Counting pairs by their shells: a lower bound on the ground-state energy of Hf⁵²⁺

In Hf⁵²⁺, 20 electrons move around a fixed nucleus of charge Z = 72. In atomic units their nonrelativistic Hamiltonian is H = Σ h_i + Σ 1/r_ij, with h = −½∇² − Z/r and the second sum over the 190 pairs. We bound the ground-state energy E in the continuum, by reducing H to a function of how many electrons are in each hydrogenic shell. Working is shown rounded, but the final bounds have been verified in exact and interval arithmetic. Bounds on E are rounded outwards, and the windows between them come from the printed numbers. Some other working uses unrounded values, so its last digits may not match, and a number printed as zero may only be small.

The shells K, L, M, N, O, … of h have n = 1, 2, 3, 4, 5, …, levels −2592/n², and room for 2n² electrons. An electron in the continuum has h ≥ 0, so it does no better than one in a high shell. Without any repulsion the lowest occupation is K²L⁸M¹⁰, with the energy −2592(2 + 8/4 + 10/9) = −13248. From above, the hydrogenic state 1s² 2s² 2p⁶ 3s² 3p⁶ 3d² ³F adds a repulsion of 1534. Its orbitals do better with the separate charges 71.6 for 1s, 69.8 for 2s, 68.2 for 2p, 66.4 for 3s, 64.1 for 3p and 61 for 3d, made orthogonal in order of n, and give E ≤ −11784.

A constant repulsion for each type of pair
Name a pair's type A by its two shells, and let Π_A project on the antisymmetric pair states of that type. Let r_A be the largest eigenvalue of r₁₂ within A, and c_AB the norm of its block between A and B. If a state has parts a and b of those types, then with any positive weights y, 2|a||b| ≤ (y_B/y_A)|a|² + (y_A/y_B)|b|². So on any chosen set of types, the matrix of r₁₂ is at most Σ d_A Π_A, with d_A = r_A + Σ c_AB y_B/y_A summed over the other chosen types. Bazley's inequality says that 1/r₁₂ is at least the inverse of that matrix. So 1/r₁₂ ≥ Σ Π_A/d_A, and pairs of the other types keep no repulsion. Then E is at least the lowest energy of any occupation of the shells. Electrons beyond the shells of those types do best to fill the next shells in order, so we consider only occupations in which they do. Each type that we add raises the d of the others.

We quote r and c for Z = 1, rounded up, so that a pair's repulsion is Z/d. Roughly, r² is the sum of the two shells' mean square radii, and the root mean square radius of an s orbital is n√((5n² + 1)/2), or 1.73 for K, 6.48 for L, 14.4 for M and 25.5 for N. If only one occupation mattered, with p_A pairs of type A, the best y_A would be proportional to √p_A/d_A. For each try we optimize the weights against all occupations, to two digits and between 0.000001 and 1.

To choose which types to try at each step, we take the four lowest occupations, less any that lie above the lowest by more than 3% of the window between our two bounds. We rank the types that keep no repulsion in them by their total number of pairs divided by √(n⁴ + n′⁴), a rough measure of r for the shells n and n′. We try adding each of the top three, and the top two together, as far as there are that many. We stop when nothing is left to try, or when every try gains under 0.6% of the window (1.2% if it adds two types).

Start
Take the types within the shells up to L.
type | r | c to the types above | y
KK | 2.19 | – | 0.44
KL | 6.27 | 0.64 | 1
LL | 9.71 | 0.25, 0.88 | 0.9
The lowest occupation is K²L⁸M¹⁰, at −13248 + 72(1/4.16 + 16/7.34 + 28/10.81) = −12887. Next come K²L⁷M¹¹ at −12594 and K²L⁶M¹² at −12293. In K²L⁸M¹⁰ the couplings cost most for KL, whose d is 6.27 + (0.64·0.44 + 0.88·0.9)/1 = 7.34.

Step 1
In K²L⁸M¹⁰, the pairs that keep no repulsion are 20 KM, 80 LM and 45 MM.

When both of a type's shells are full, each of its pair states is occupied exactly once, so the mean eigenvalue of r₁₂ can replace the largest. That follows from keeping the block of r₁₂ as a matrix and using the convexity of 1/x. The means are 5.55 for KL and 7.72 for LL.

Some couplings are forbidden by the Pauli principle. In K²L⁸M¹⁰, a pair of type KL can't become LL. A pair's set of types may depend on the other electrons' shells, since those commute with everything that acts on the pair. So we can leave out any type for which they leave no room, and its coupling with it. An outer type then pays nothing for its coupling to a full inner shell, so the weights should fall steeply outwards, until an occupation with an inner hole comes down level with the lowest.
try | r | lowest occupations, within 2 | gain
add KM | 13.62 | K²L⁸M¹⁰ | 57
add LM | 16.81 | K²L⁸M¹⁰ | 248
add MM | 23.32 | K²L⁸M¹⁰ | 112
add LM and MM | 16.81 and 23.32 | K²L⁸M¹⁰ | 323
use the means | – | K²L⁸M¹⁰ | 60
drop the forbidden couplings | – | K²L⁸M¹⁰ | 64
Going by the gain for each type added, we add LM. Of the chosen types, it couples most to LL (c = 2.49) and KL (c = 0.42). The weights become 0.42 for KK, 1 for KL, 0.7 for LL and 0.87 for LM. The lowest occupation is K²L⁸M¹⁰, at −13248 + 72(1/4.46 + 16/7.52 + 28/14.21 + 80/19.37) = −12640. Next come K²L⁸M⁹N at −12543 and K²L⁸M⁸N² at −12447.

Step 2
In K²L⁸M¹⁰, the pairs that keep no repulsion are 20 KM and 45 MM.
try | r | lowest occupations, within 2 | gain
add KM | 13.62 | K²L⁸M¹⁰ | 48
add MM | 23.32 | K²L⁸M¹⁰ | 75
add KM and MM | 13.62 and 23.32 | K²L⁸M¹⁰ | 122
use the means | – | K²L⁸M¹⁰ | 41
drop the forbidden couplings | – | K²L⁸M¹⁰ and K²L⁷M¹¹ | 157
So we drop the forbidden couplings. The weights become 1 for KK, 0.033 for KL, 0.000032 for LL and 0.000001 for LM. The lowest occupation is K²L⁸M¹⁰, at −13248 + 72(1/2.19 + 16/6.27 + 28/9.79 + 80/16.81) = −12483. Next come K²L⁷M¹¹ at −12483 and K²L⁸M⁹N at −12391.

Step 3
In K²L⁸M¹⁰, the pairs that keep no repulsion are 20 KM and 45 MM.
try | r | lowest occupations, within 2 | gain
add KM | 13.62 | K²L⁸M¹⁰ and K²L⁷M¹¹ | 100
add MM | 23.32 | K²L⁸M¹⁰ and K²L⁷M¹¹ | 132
add KM and MM | 13.62 and 23.32 | K²L⁷M¹¹ and K²L⁸M¹⁰ | 228
use the means | – | K²L⁸M¹⁰ and K²L⁷M¹¹ | 71
Going by the gain for each type added, we add MM. Of the chosen types, it couples most to LM (c = 2.76) and LL (c = 1.26). The weights become 1 for KK, 0.1 for KL, 0.00019 for LL, 0.000023 for LM and 0.000001 for MM. The lowest occupation is K²L⁸M¹⁰, at −13248 + 72(1/2.19 + 16/6.27 + 28/10.02 + 80/16.93 + 45/23.32) = −12351. Next come K²L⁷M¹¹ at −12351 and K²L⁸M⁹N at −12287.

Step 4
In K²L⁸M¹⁰, the pairs that keep no repulsion are 20 KM.
try | r | lowest occupations, within 2 | gain
add KM | 13.62 | K²L⁷M¹¹ and K²L⁸M¹⁰ | 96
use the means | – | K²L⁸M¹⁰ and K²L⁷M¹¹ | 65
So we add KM. Of the chosen types, it couples most to KL (c = 1.82) and LM (c = 0.71). The weights become 1 for KK, 0.016 for KL, 0.000056 for LL, 0.00089 for KM, 0.000011 for LM and 0.000001 for MM. The lowest occupation is K²L⁷M¹¹, at −12888 + 72(1/2.20 + 14/6.37 + 21/10.22 + 22/46.35 + 77/29.74 + 55/53.68) = −12255. Next come K²L⁸M¹⁰ at −12255 and K²L⁸M⁹N at −12201.

Step 5
try | r | lowest occupations, within 2 | gain
use the means | – | K²L⁷M¹¹ and K²L⁸M¹⁰ | 58
So we use the means. The weights become 1 for KK, 0.0095 for KL, 0.000023 for LL, 0.0011 for KM, 0.0000055 for LM and 0.000001 for MM. The lowest occupation is K²L⁷M¹¹, at −12888 + 72(1/2.20 + 14/6.48 + 21/10.36 + 22/29.34 + 77/27.72 + 55/38.50) = −12197. Next come K²L⁸M¹⁰ at −12197 and K²L⁸M⁹N at −12143. In K²L⁷M¹¹ the couplings cost most for LM, whose d is 16.81 + (2.49·0.000023 + 2.76·0.000001)/0.0000055 = 27.72.

The proof
These are the types that we have chosen.
type | r | c to the types above | y
KK | 2.19 | – | 1
KL | 6.27 | 0.64 | 0.0095
LL | 9.71 | 0.25, 0.88 | 0.000023
KM | 13.62 | 0.27, 1.82, 0.41 | 0.0011
LM | 16.81 | 0.16, 0.42, 2.49, 0.71 | 0.0000055
MM | 23.32 | 0.05, 0.16, 1.26, 0.40, 2.76 | 0.000001
There are finitely many occupations to compare, and K²L⁷M¹¹ is the lowest of them all. So −12197 ≤ E ≤ −11784, a window of 413.

Where the repulsion went
The hydrogenic state's repulsion is 1534. Replacing ⟨1/r₁₂⟩ by 1/⟨r₁₂⟩ in each of its pair states leaves 1237. Using one distance for each type leaves 1089. Paying for the couplings leaves 1051.

A second case, with the same method and notation
In Hf⁵¹⁺, 21 electrons move around a fixed nucleus of charge Z = 72. In atomic units their nonrelativistic Hamiltonian is H = Σ h_i + Σ 1/r_ij, with h = −½∇² − Z/r and the second sum over the 210 pairs. We bound the ground-state energy E in the continuum, by reducing H to a function of how many electrons are in each hydrogenic shell.

The shells K, L, M, N, O, … of h have n = 1, 2, 3, 4, 5, …, levels −2592/n², and room for 2n² electrons. Without any repulsion the lowest occupation is K²L⁸M¹¹, with the energy −2592(2 + 8/4 + 11/9) = −13536. From above, the hydrogenic state 1s² 2s² 2p⁶ 3s² 3p⁶ 3d³ ⁴F adds a repulsion of 1662. Its orbitals do better with the separate charges 71.6 for 1s, 69.8 for 2s, 68.1 for 2p, 66.2 for 3s, 63.8 for 3p and 60.6 for 3d, made orthogonal in order of n, and give E ≤ −11955.

We quote r and c for Z = 1, rounded up, so that a pair's repulsion is Z/d. Roughly, r² is the sum of the two shells' mean square radii, and the root mean square radius of an s orbital is n√((5n² + 1)/2), or 1.73 for K, 6.48 for L, 14.4 for M and 25.5 for N.

Start
Take the types within the shells up to L.
type | r | c to the types above | y
KK | 2.19 | – | 0.44
KL | 6.27 | 0.64 | 1
LL | 9.71 | 0.25, 0.88 | 0.9
The lowest occupation is K²L⁸M¹¹, at −13536 + 72(1/4.16 + 16/7.34 + 28/10.81) = −13175. Next come K²L⁷M¹² at −12882 and K²L⁶M¹³ at −12581. In K²L⁸M¹¹ the couplings cost most for KL, whose d is 6.27 + (0.64·0.44 + 0.88·0.9)/1 = 7.34.

Step 1
In K²L⁸M¹¹, the pairs that keep no repulsion are 22 KM, 88 LM and 55 MM.

When both of a type's shells are full, each of its pair states is occupied exactly once, so the mean eigenvalue of r₁₂ can replace the largest. The means are 5.55 for KL and 7.72 for LL.

Some couplings are forbidden by the Pauli principle. In K²L⁸M¹¹, a pair of type KL can't become LL.
try | r | lowest occupations, within 2 | gain
add KM | 13.62 | K²L⁸M¹¹ | 65
add LM | 16.81 | K²L⁸M¹¹ | 278
add MM | 23.32 | K²L⁸M¹¹ | 140
add LM and MM | 16.81 and 23.32 | K²L⁸M¹¹ | 374
use the means | – | K²L⁸M¹¹ | 60
drop the forbidden couplings | – | K²L⁸M¹¹ | 64
Going by the gain for each type added, we add LM. Of the chosen types, it couples most to LL (c = 2.49) and KL (c = 0.42). The weights become 0.42 for KK, 1 for KL, 0.69 for LL and 0.92 for LM. The lowest occupation is K²L⁸M¹¹, at −13536 + 72(1/4.47 + 16/7.53 + 28/14.46 + 88/19.21) = −12898. Next come K²L⁸M¹⁰N at −12802 and K²L⁸M⁹N² at −12706.

Step 2
In K²L⁸M¹¹, the pairs that keep no repulsion are 22 KM and 55 MM.
try | r | lowest occupations, within 2 | gain
add KM | 13.62 | K²L⁸M¹¹ | 55
add MM | 23.32 | K²L⁸M¹¹ | 96
add KM and MM | 13.62 and 23.32 | K²L⁸M¹¹ | 149
use the means | – | K²L⁸M¹¹ | 40
drop the forbidden couplings | – | K²L⁸M¹¹ and K²L⁷M¹² | 160
So we drop the forbidden couplings. The weights become 1 for KK, 0.37 for KL, 0.000019 for LL and 0.000001 for LM. The lowest occupation is K²L⁸M¹¹, at −13536 + 72(1/2.19 + 16/6.27 + 28/9.84 + 88/16.81) = −12738. Next come K²L⁷M¹² at −12738 and K²L⁸M¹⁰N at −12646.

Step 3
In K²L⁸M¹¹, the pairs that keep no repulsion are 22 KM and 55 MM.
try | r | lowest occupations, within 2 | gain
add KM | 13.62 | K²L⁷M¹² and K²L⁸M¹¹ | 110
add MM | 23.32 | K²L⁸M¹¹ and K²L⁷M¹² | 160
add KM and MM | 13.62 and 23.32 | K²L⁸M¹¹ and K²L⁷M¹² | 265
use the means | – | K²L⁸M¹¹ and K²L⁷M¹² | 70
Going by the gain for each type added, we add MM. Of the chosen types, it couples most to LM (c = 2.76) and LL (c = 1.26). The weights become 1 for KK, 0.069 for KL, 0.000097 for LL, 0.000015 for LM and 0.000001 for MM. The lowest occupation is K²L⁸M¹¹, at −13536 + 72(1/2.19 + 16/6.27 + 28/10.11 + 88/16.99 + 55/23.32) = −12577. Next come K²L⁷M¹² at −12577 and K²L⁸M¹⁰N at −12516.

Step 4
In K²L⁸M¹¹, the pairs that keep no repulsion are 22 KM.
try | r | lowest occupations, within 2 | gain
add KM | 13.62 | K²L⁸M¹¹ and K²L⁷M¹² | 105
use the means | – | K²L⁸M¹¹ and K²L⁷M¹² | 63
So we add KM. Of the chosen types, it couples most to KL (c = 1.82) and LM (c = 0.71). The weights become 1 for KK, 0.013 for KL, 0.000036 for LL, 0.001 for KM, 0.0000088 for LM and 0.000001 for MM. The lowest occupation is K²L⁸M¹¹, at −13536 + 72(1/2.19 + 16/6.41 + 28/10.35 + 22/13.62 + 88/17.12 + 55/23.32) = −12473. Next come K²L⁷M¹² at −12472 and K²L⁸M¹⁰N at −12422.

Step 5
try | r | lowest occupations, within 2 | gain
use the means | – | K²L⁸M¹¹ and K²L⁷M¹² | 55
So we use the means. The weights become 1 for KK, 0.008 for KL, 0.000017 for LL, 0.0012 for KM, 0.0000048 for LM and 0.000001 for MM. The lowest occupation is K²L⁸M¹¹, at −13536 + 72(1/2.19 + 16/5.82 + 28/8.50 + 22/13.62 + 88/17.39 + 55/23.32) = −12417. Next come K²L⁷M¹² at −12417 and K²L⁸M¹⁰N at −12366. In K²L⁸M¹¹ the couplings cost most for LL, whose d is 7.72 + (2.49·0.0000048 + 1.26·0.000001)/0.000017 = 8.50.

The proof
These are the types that we have chosen.
type | r | c to the types above | y
KK | 2.19 | – | 1
KL | 6.27 | 0.64 | 0.008
LL | 9.71 | 0.25, 0.88 | 0.000017
KM | 13.62 | 0.27, 1.82, 0.41 | 0.0012
LM | 16.81 | 0.16, 0.42, 2.49, 0.71 | 0.0000048
MM | 23.32 | 0.05, 0.16, 1.26, 0.40, 2.76 | 0.000001
There are finitely many occupations to compare, and K²L⁸M¹¹ is the lowest of them all. So −12418 ≤ E ≤ −11955, a window of 463.

Where the repulsion went
The hydrogenic state's repulsion is 1662. Replacing ⟨1/r₁₂⟩ by 1/⟨r₁₂⟩ in each of its pair states leaves 1344. Using one distance for each type leaves 1165. Paying for the couplings leaves 1119.

A third case, with the same method and notation
In Hf⁴⁹⁺, 23 electrons move around a fixed nucleus of charge Z = 72. In atomic units their nonrelativistic Hamiltonian is H = Σ h_i + Σ 1/r_ij, with h = −½∇² − Z/r and the second sum over the 253 pairs. We bound the ground-state energy E in the continuum, by reducing H to a function of how many electrons are in each hydrogenic shell.

The shells K, L, M, N, O, … of h have n = 1, 2, 3, 4, 5, …, levels −2592/n², and room for 2n² electrons. Without any repulsion the lowest occupation is K²L⁸M¹³, with the energy −2592(2 + 8/4 + 13/9) = −14112. From above, the hydrogenic state 1s² 2s² 2p⁶ 3s² 3p⁶ 3d⁵ ⁶S adds a repulsion of 1937. Its orbitals do better with the separate charges 71.6 for 1s, 69.8 for 2s, 68 for 2p, 65.9 for 3s, 63.4 for 3p and 59.8 for 3d, made orthogonal in order of n, and give E ≤ −12282.

Start
Take the types within the shells up to L.
type | r | c to the types above | y
KK | 2.19 | – | 0.44
KL | 6.27 | 0.64 | 1
LL | 9.71 | 0.25, 0.88 | 0.9
The lowest occupation is K²L⁸M¹³, at −14112 + 72(1/4.16 + 16/7.34 + 28/10.81) = −13751. Next come K²L⁷M¹⁴ at −13458 and K²L⁶M¹⁵ at −13157. In K²L⁸M¹³ the couplings cost most for KL, whose d is 6.27 + (0.64·0.44 + 0.88·0.9)/1 = 7.34.

Step 1
In K²L⁸M¹³, the pairs that keep no repulsion are 26 KM, 104 LM and 78 MM.

When both of a type's shells are full, each of its pair states is occupied exactly once, so the mean eigenvalue of r₁₂ can replace the largest. The means are 5.55 for KL and 7.72 for LL.

Some couplings are forbidden by the Pauli principle. In K²L⁸M¹³, a pair of type KL can't become LL.
try | r | lowest occupations, within 2 | gain
add KM | 13.62 | K²L⁸M¹³ | 81
add LM | 16.81 | K²L⁸M¹³ | 338
add MM | 23.32 | K²L⁸M¹³ | 205
add LM and MM | 16.81 and 23.32 | K²L⁸M¹³ | 484
use the means | – | K²L⁸M¹³ | 60
drop the forbidden couplings | – | K²L⁸M¹³ | 64
Going by the gain for each type added, we add LM. Of the chosen types, it couples most to LL (c = 2.49) and KL (c = 0.42). The weights become 0.41 for KK, 0.97 for KL, 0.65 for LL and 0.99 for LM. The lowest occupation is K²L⁸M¹³, at −14112 + 72(1/4.49 + 16/7.56 + 28/14.97 + 104/18.92) = −13413. Next come K²L⁸M¹²N at −13318 and K²L⁸M¹¹N² at −13222.

Step 2
In K²L⁸M¹³, the pairs that keep no repulsion are 26 KM and 78 MM.
try | r | lowest occupations, within 2 | gain
add KM | 13.62 | K²L⁸M¹³ | 69
add MM | 23.32 | K²L⁸M¹³ | 146
add KM and MM | 13.62 and 23.32 | K²L⁸M¹³ | 213
use the means | – | K²L⁸M¹³ | 39
drop the forbidden couplings | – | K²L⁸M¹³ and K²L⁷M¹⁴ | 166
Going by the gain for each type added, we drop the forbidden couplings. The weights become 1 for KK, 0.052 for KL, 0.000011 for LL and 0.000001 for LM. The lowest occupation is K²L⁸M¹³, at −14112 + 72(1/2.19 + 16/6.27 + 28/9.94 + 104/16.81) = −13247. Next come K²L⁷M¹⁴ at −13247 and K²L⁸M¹²N at −13155. In K²L⁸M¹³ the couplings cost most for LL, whose d is 9.71 + (2.49·0.000001)/0.000011 = 9.94.

Step 3
In K²L⁸M¹³, the pairs that keep no repulsion are 26 KM and 78 MM.
try | r | lowest occupations, within 2 | gain
add KM | 13.62 | K²L⁸M¹³ and K²L⁷M¹⁴ | 128
add MM | 23.32 | K²L⁸M¹³ and K²L⁷M¹⁴ | 225
add KM and MM | 13.62 and 23.32 | K²L⁸M¹³ and K²L⁷M¹⁴ | 347
use the means | – | K²L⁸M¹³ and K²L⁷M¹⁴ | 68
Going by the gain for each type added, we add MM. Of the chosen types, it couples most to LM (c = 2.76) and LL (c = 1.26). The weights become 1 for KK, 0.022 for KL, 0.000038 for LL, 0.0000086 for LM and 0.000001 for MM. The lowest occupation is K²L⁸M¹³, at −14112 + 72(1/2.19 + 16/6.27 + 28/10.31 + 104/17.13 + 78/23.32) = −13022. Next come K²L⁷M¹⁴ at −13022 and K²L⁸M¹²N at −12967.

Step 4
In K²L⁸M¹³, the pairs that keep no repulsion are 26 KM.
try | r | lowest occupations, within 2 | gain
add KM | 13.62 | K²L⁸M¹³ and K²L⁷M¹⁴ | 122
use the means | – | K²L⁸M¹³ and K²L⁷M¹⁴ | 58
So we add KM. Of the chosen types, it couples most to KL (c = 1.82) and LM (c = 0.71). The weights become 1 for KK, 0.0093 for KL, 0.000018 for LL, 0.0012 for KM, 0.0000058 for LM and 0.000001 for MM. The lowest occupation is K²L⁸M¹³, at −14112 + 72(1/2.19 + 16/6.51 + 28/10.58 + 26/13.62 + 104/17.29 + 78/23.32) = −12900. Next come K²L⁷M¹⁴ at −12900 and K²L⁸M¹²N at −12855.

Step 5
try | r | lowest occupations, within 2 | gain
use the means | – | K²L⁸M¹³ and K²L⁷M¹⁴ | 50
So we use the means. The weights become 1 for KK, 0.0062 for KL, 0.0000096 for LL, 0.0012 for KM, 0.0000037 for LM and 0.000001 for MM. The lowest occupation is K²L⁸M¹³, at −14112 + 72(1/2.19 + 16/5.90 + 28/8.81 + 26/13.62 + 104/17.56 + 78/23.32) = −12850. Next come K²L⁷M¹⁴ at −12850 and K²L⁸M¹²N at −12805. In K²L⁸M¹³ the couplings cost most for LL, whose d is 7.72 + (2.49·0.0000037 + 1.26·0.000001)/0.0000096 = 8.81.

The proof
These are the types that we have chosen.
type | r | c to the types above | y
KK | 2.19 | – | 1
KL | 6.27 | 0.64 | 0.0062
LL | 9.71 | 0.25, 0.88 | 0.0000096
KM | 13.62 | 0.27, 1.82, 0.41 | 0.0012
LM | 16.81 | 0.16, 0.42, 2.49, 0.71 | 0.0000037
MM | 23.32 | 0.05, 0.16, 1.26, 0.40, 2.76 | 0.000001
There are finitely many occupations to compare, and K²L⁸M¹³ is the lowest of them all. So −12851 ≤ E ≤ −12282, a window of 569.

Where the repulsion went
The hydrogenic state's repulsion is 1937. Replacing ⟨1/r₁₂⟩ by 1/⟨r₁₂⟩ in each of its pair states leaves 1572. Using one distance for each type leaves 1325. Paying for the couplings leaves 1262.

A fourth case, with the same method and notation
In Hf³⁶⁺, 36 electrons move around a fixed nucleus of charge Z = 72. In atomic units their nonrelativistic Hamiltonian is H = Σ h_i + Σ 1/r_ij, with h = −½∇² − Z/r and the second sum over the 630 pairs. We bound the ground-state energy E in the continuum, by reducing H to a function of how many electrons are in each hydrogenic shell.

The shells K, L, M, N, O, … of h have n = 1, 2, 3, 4, 5, …, levels −2592/n², and room for 2n² electrons. Without any repulsion the lowest occupation is K²L⁸M¹⁸N⁸, with the energy −2592(2 + 8/4 + 18/9 + 8/16) = −16848. From above, the hydrogenic state 1s² 2s² 2p⁶ 3s² 3p⁶ 3d¹⁰ 4s² 4p⁶ ¹S adds a repulsion of 3610. Its orbitals do better with the separate charges 71.5 for 1s, 69.7 for 2s, 67.9 for 2p, 66 for 3s, 63.1 for 3p, 57.2 for 3d, 60 for 4s and 56.6 for 4p, made orthogonal in order of n, and give E ≤ −13543.

We quote r and c for Z = 1, rounded up, so that a pair's repulsion is Z/d. Roughly, r² is the sum of the two shells' mean square radii, and the root mean square radius of an s orbital is n√((5n² + 1)/2), or 1.73 for K, 6.48 for L, 14.4 for M, 25.5 for N and 39.7 for O.

Start
Take the types within the shells up to M.
type | r | c to the types above | y
KK | 2.19 | – | 0.36
KL | 6.27 | 0.64 | 0.75
LL | 9.71 | 0.25, 0.88 | 0.49
KM | 13.62 | 0.27, 1.82, 0.41 | 0.57
LM | 16.81 | 0.16, 0.42, 2.49, 0.71 | 0.99
MM | 23.32 | 0.05, 0.16, 1.26, 0.40, 2.76 | 0.76
The lowest occupation is K²L⁸M¹⁸N⁸, at −16848 + 72(1/4.84 + 16/9.25 + 28/18.70 + 36/18.30 + 144/20.95 + 153/28.21) = −15574. Next come K²L⁸M¹⁷N⁹ at −15526 and K²L⁸M¹⁶N¹⁰ at −15477. In K²L⁸M¹⁸N⁸ the couplings cost most for LM, whose d is 16.81 + (0.16·0.36 + 0.42·0.75 + 2.49·0.49 + 0.71·0.57 + 2.76·0.76)/0.99 = 20.95.

Step 1
In K²L⁸M¹⁸N⁸, the pairs that keep no repulsion are 16 KN, 64 LN, 144 MN and 28 NN.

When both of a type's shells are full, each of its pair states is occupied exactly once, so the mean eigenvalue of r₁₂ can replace the largest. The means are 5.55 for KL, 7.72 for LL, 11.62 for KM, 12.74 for LM and 16.51 for MM.

Some couplings are forbidden by the Pauli principle. In K²L⁸M¹⁸N⁸, a pair of type LM can't become MM.
try | r | lowest occupations, within 4 | gain
add LN | 26.99 | K²L⁸M¹⁸N⁸ | 55
add MN | 33.43 | K²L⁸M¹⁸N⁸ | 156
add NN | 42.95 | K²L⁸M¹⁸N⁸ | 20
add LN and MN | 26.99 and 33.43 | K²L⁸M¹⁸N⁸ | 201
use the means | – | K²L⁸M¹⁷N⁹ | 74
drop the forbidden couplings | – | K²L⁷M¹⁸N⁹ and K²L⁸M¹⁷N⁹ | 403
So we drop the forbidden couplings. The weights become 1 for KK, 0.0069 for KL, 0.0000088 for LL, 0.0014 for KM, 0.0000041 for LM and 0.000001 for MM. The lowest occupation is K²L⁷M¹⁸N⁹, at −16362 + 72(1/2.19 + 14/6.27 + 21/9.71 + 36/22.59 + 126/22.15 + 153/34.64) = −15170. Next come K²L⁸M¹⁷N⁹ at −15170 and K²L⁷M¹⁷N¹⁰ at −15146. In K²L⁷M¹⁸N⁹ the couplings cost most for MM, whose d is 23.32 + (2.76·0.0000041)/0.000001 = 34.64.

Step 2
In K²L⁷M¹⁸N⁹, the pairs that keep no repulsion are 18 KN, 63 LN, 162 MN and 36 NN.
try | r | lowest occupations, within 4 | gain
add LN | 26.99 | K²L⁷M¹⁸N⁹ and K²L⁸M¹⁷N⁹ | 94
add MN | 33.43 | K²L⁸M¹⁷N⁹, K²L⁷M¹⁸N⁹ and K²L⁷M¹⁷N¹⁰ | 206
add NN | 42.95 | K²L⁸M¹⁷N⁹, K²L⁷M¹⁸N⁹, K²L⁷M¹⁷N¹⁰ and 1 more | 57
add LN and MN | 26.99 and 33.43 | K²L⁸M¹⁷N⁹ and K²L⁷M¹⁷N¹⁰ | 290
use the means | – | K²L⁸M¹⁷N⁹ and K²L⁷M¹⁷N¹⁰ | 53
Going by the gain for each type added, we add MN. Of the chosen types, it couples most to MM (c = 5.37) and LM (c = 1.65). The weights become 1 for KK, 0.0093 for KL, 0.000016 for LL, 0.0017 for KM, 0.0000066 for LM, 0.0000015 for MM and 0.000001 for MN. The lowest occupation is K²L⁸M¹⁷N⁹, at −16722 + 72(1/2.19 + 16/6.60 + 28/10.79 + 34/13.62 + 136/17.69 + 136/26.90 + 153/41.48) = −14965. Next come K²L⁷M¹⁸N⁹ at −14965 and K²L⁷M¹⁷N¹⁰ at −14961.

Step 3
In K²L⁸M¹⁷N⁹, the pairs that keep no repulsion are 18 KN, 72 LN and 36 NN.
try | r | lowest occupations, within 4 | gain
add KN | 24.07 | K²L⁸M¹⁷N⁹, K²L⁷M¹⁷N¹⁰ and K²L⁷M¹⁸N⁹ | 22
add LN | 26.99 | K²L⁸M¹⁷N⁹ and K²L⁷M¹⁷N¹⁰ | 85
add NN | 42.95 | K²L⁸M¹⁷N⁹ and K²L⁷M¹⁷N¹⁰ | 25
add LN and NN | 26.99 and 42.95 | K²L⁸M¹⁷N⁹ and K²L⁷M¹⁷N¹⁰ | 108
use the means | – | K²L⁸M¹⁷N⁹ and K²L⁷M¹⁷N¹⁰ | 49
Going by the gain for each type added, we add LN. Of the chosen types, it couples most to LM (c = 3.80) and MN (c = 2.25). The weights become 1 for KK, 0.008 for KL, 0.000012 for LL, 0.0016 for KM, 0.0000053 for LM, 0.0000014 for MM, 0.0000019 for LN and 0.000001 for MN. The lowest occupation is K²L⁸M¹⁷N⁹, at −16722 + 72(1/2.19 + 16/6.63 + 28/11.04 + 34/13.62 + 136/19.21 + 136/27.16 + 72/38.77 + 153/40.95) = −14880. Next come K²L⁷M¹⁷N¹⁰ at −14880 and K²L⁸M¹⁷N⁸O at −14867.

Step 4
In K²L⁸M¹⁷N⁹, the pairs that keep no repulsion are 18 KN and 36 NN.
try | r | lowest occupations, within 4 | gain
add KN | 24.07 | K²L⁸M¹⁷N⁹ and K²L⁷M¹⁷N¹⁰ | 21
add NN | 42.95 | K²L⁸M¹⁷N⁹ and K²L⁷M¹⁷N¹⁰ | 23
add MO | 46.49 | K²L⁸M¹⁷N⁹ and K²L⁷M¹⁷N¹⁰ | −1
add KN and NN | 24.07 and 42.95 | K²L⁸M¹⁷N⁹, K²L⁷M¹⁷N¹⁰ and K²L⁸M¹⁷N⁸O | 44
use the means | – | K²L⁸M¹⁷N⁹ and K²L⁷M¹⁷N¹⁰ | 44
A negative gain comes only from our limits on the weights, since a new type with y → 0 would cost nothing. So we use the means. The weights become 1 for KK, 0.0064 for KL, 0.0000083 for LL, 0.0016 for KM, 0.0000038 for LM, 0.0000014 for MM, 0.0000014 for LN and 0.000001 for MN. The lowest occupation is K²L⁸M¹⁷N⁹, at −16722 + 72(1/2.19 + 16/6.01 + 28/9.13 + 34/13.62 + 136/19.66 + 136/27.16 + 72/38.91 + 153/40.95) = −14836. Next come K²L⁷M¹⁷N¹⁰ at −14836 and K²L⁸M¹⁷N⁸O at −14822. In K²L⁸M¹⁷N⁹ the couplings cost most for LM, whose d is 16.81 + (2.76·0.0000014 + 3.80·0.0000014 + 1.65·0.000001)/0.0000038 = 19.66.

Step 5
In K²L⁸M¹⁷N⁹, the pairs that keep no repulsion are 18 KN and 36 NN.
try | r | lowest occupations, within 4 | gain
add KN | 24.07 | K²L⁷M¹⁷N¹⁰ and K²L⁸M¹⁷N⁹ | 21
add NN | 42.95 | K²L⁸M¹⁷N⁹ and K²L⁷M¹⁷N¹⁰ | 24
add MO | 46.49 | K²L⁸M¹⁷N⁹ and K²L⁷M¹⁷N¹⁰ | −1
add KN and NN | 24.07 and 42.95 | K²L⁸M¹⁷N⁹, K²L⁷M¹⁷N¹⁰ and K²L⁸M¹⁷N⁸O | 45
Going by the gain for each type added, we add NN. Of the chosen types, it couples most to MN (c = 5.63) and MM (c = 3.13). The weights become 1 for KK, 0.013 for KL, 0.000036 for LL, 0.0033 for KM, 0.000016 for LM, 0.000006 for MM, 0.0000058 for LN, 0.0000039 for MN and 0.000001 for NN. The lowest occupation is K²L⁸M¹⁷N⁹, at −16722 + 72(1/2.19 + 16/6.01 + 28/9.09 + 34/13.62 + 136/19.66 + 136/27.33 + 72/39.19 + 153/43.14 + 36/64.91) = −14812. Next come K²L⁷M¹⁷N¹⁰ at −14812 and K²L⁸M¹⁷N⁸O at −14806.

Step 6
In K²L⁸M¹⁷N⁹, the pairs that keep no repulsion are 18 KN.
try | r | lowest occupations, within 4 | gain
add KN | 24.07 | K²L⁸M¹⁷N⁹, K²L⁷M¹⁷N¹⁰ and K²L⁸M¹⁷N⁸O | 21
add LO | 40.34 | K²L⁸M¹⁷N⁹ and K²L⁷M¹⁷N¹⁰ | −1
add MO | 46.49 | K²L⁸M¹⁷N⁹ and K²L⁷M¹⁷N¹⁰ | −1
add KN and MO | 24.07 and 46.49 | K²L⁸M¹⁷N⁹, K²L⁷M¹⁷N¹⁰ and K²L⁸M¹⁷N⁸O | 20
Going by the gain for each type added, we add KN. Of the chosen types, it couples most to KM (c = 3.78) and KL (c = 0.77). The weights become 1 for KK, 0.013 for KL, 0.000036 for LL, 0.003 for KM, 0.000016 for LM, 0.000006 for MM, 0.00099 for KN, 0.0000059 for LN, 0.0000039 for MN and 0.000001 for NN. The lowest occupation is K²L⁸M¹⁷N⁹, at −16722 + 72(1/2.19 + 16/6.03 + 28/9.09 + 34/14.87 + 136/19.69 + 136/27.33 + 18/35.53 + 72/38.98 + 153/43.14 + 36/64.91) = −14791. Next come K²L⁷M¹⁷N¹⁰ at −14791 and K²L⁸M¹⁷N⁸O at −14789.

Step 7
In K²L⁸M¹⁷N⁸O, the pairs that keep no repulsion are 2 KO, 8 LO, 17 MO and 8 NO.
try | r | lowest occupations, within 4 | gain
add LO | 40.34 | K²L⁸M¹⁷N⁹, K²L⁷M¹⁷N¹⁰ and K²L⁸M¹⁷N⁸O | −1
add MO | 46.49 | K²L⁸M¹⁷N⁹, K²L⁷M¹⁷N¹⁰ and K²L⁸M¹⁷N⁸O | −1
add NO | 56.08 | K²L⁸M¹⁷N⁹, K²L⁷M¹⁷N¹⁰ and K²L⁸M¹⁷N⁸O | −1
add LO and MO | 40.34 and 46.49 | K²L⁸M¹⁷N⁹, K²L⁷M¹⁷N¹⁰ and K²L⁸M¹⁷N⁸O | −1
Nothing here helps, so we stop.

The proof
These are the types that we have chosen.
type | r | c to the types above | y
KK | 2.19 | – | 1
KL | 6.27 | 0.64 | 0.013
LL | 9.71 | 0.25, 0.88 | 0.000036
KM | 13.62 | 0.27, 1.82, 0.41 | 0.003
LM | 16.81 | 0.16, 0.42, 2.49, 0.71 | 0.000016
MM | 23.32 | 0.05, 0.16, 1.26, 0.40, 2.76 | 0.000006
KN | 24.07 | 0.17, 0.77, 0.20, 3.78, 0.36, 0.16 | 0.00099
LN | 26.99 | 0.10, 0.24, 1.05, 0.44, 3.80, 1.84, 0.73 | 0.0000059
MN | 33.43 | 0.05, 0.12, 0.78, 0.21, 1.65, 5.37, 0.30, 2.25 | 0.0000039
NN | 42.95 | 0.02, 0.05, 0.26, 0.11, 0.64, 3.13, 0.25, 1.17, 5.63 | 0.000001
There are finitely many occupations to compare, and K²L⁸M¹⁷N⁹ is the lowest of them all. So −14792 ≤ E ≤ −13543, a window of 1249.

Where the repulsion went
The hydrogenic state's repulsion is 3610. Replacing ⟨1/r₁₂⟩ by 1/⟨r₁₂⟩ in each of its pair states leaves 2930. Using one distance for each type leaves 2781. Paying for the couplings leaves 2504. The occupation K²L⁸M¹⁷N⁹ then lies another 447 below K²L⁸M¹⁸N⁸.